Temple and Schur bounds for Mn₃ as a triangle

All 3 sites are Mn³⁺ (s = 2). H = Σ J Sᵢ·Sⱼ over 3 bonds (model values, cm⁻¹):
J = 22 on 1–3
J = 14 on 2–3
J = 10 on 1–2
Bound E(S), the lowest energy of total spin S, and find the ground state's spin.

Bounds are rounded outwards (lower ones down, upper ones up), and the terms of Schur's sum are rounded up. Errors and differences come from the printed numbers.

With S(…) summing spins, H is H₀ = 22 S₁·S₃ + 10 S(1,3)·S₂ plus V = 4 S₂·S₃. If S(1,3) has spin a, H₀ has Kambe's levels ε = 6 a(a+1) + 5 S(S+1) − 162. Also 4 S₂·S₃ ≥ −4×2×(2 + 1) = −24.

By Weyl, a sector's nth level is at least its nth ε − 24; ρ is this bound for n = 2. Its first Kambe state has ⟨H⟩ = η ≥ E, where each bond of V adds J × projection factors × the dot product of the groups it joins. V's squared elements w to other states follow from 6j symbols, and only nonzero ones are listed. Temple gives E ≥ η − Σw/(ρ − η) if η < ρ. The Schur complement gives E ≥ L if L < ρ and Σ w/(ε − 24 − L) ≤ η − L.

S = 1, 3 multiplets: a = 1 at ε = −140, 2 at −116, 3 at −80.
  η = −140 + 4×(1/2)×(−3) = −146, and ρ = −140.
  To a = 2 at −116: w = 4²×63/20 = 50.4
  Temple: E ≥ −146 − 50.4/6 ≥ −154.40.
  Schur: L = −150.71 works, as 50.4/10.71 ≤ 4.706 ≤ 4.71.

S = 0, 1 multiplet: a = 2 at ε = −126.
  η = −126 + 4×(1/2)×(−6) = −138, which is E.

S = 2, 5 multiplets: a = 0 at ε = −132, 1 at −120, 2 at −96, 3 at −60, …
  η = −132 + 0 = −132, and ρ = −144.
  To a = 1 at −120: w = 4²×12 = 192
  Temple fails, as η ≥ ρ.
  Schur: L = −153.1 works, as 192/9.1 ≤ 21.099 ≤ 21.1.

Diagonalization certifies −148.3098 ≤ E(1) ≤ −148.3097. Errors from that upper end, relative to η − E ≈ −146 + 148.3097 = 2.3097, with Schur and Ritz keeping the lowest Kambe states exactly:
  Weyl: ≥ −164 (679%)
  Temple: ≥ −154.40 (264%)
  1 state: ≥ −150.71 (104%), ≤ −146 (100%)
  2 states: ≥ −148.3183 (0.37%), ≤ −148.263 (2.0%)

For other spins Weyl gives E(3) ≥ −114 from a = 1, E(4) ≥ −50 from a = 2, E(5) ≥ 36 from a = 3, and no less for the rest. That leaves S = 1 and 2 open. With every sector diagonalized, E(1) ≤ −148.3097 and any other spin has E ≥ −142.774, so 1 is lowest, by at least 5.5357 cm⁻¹.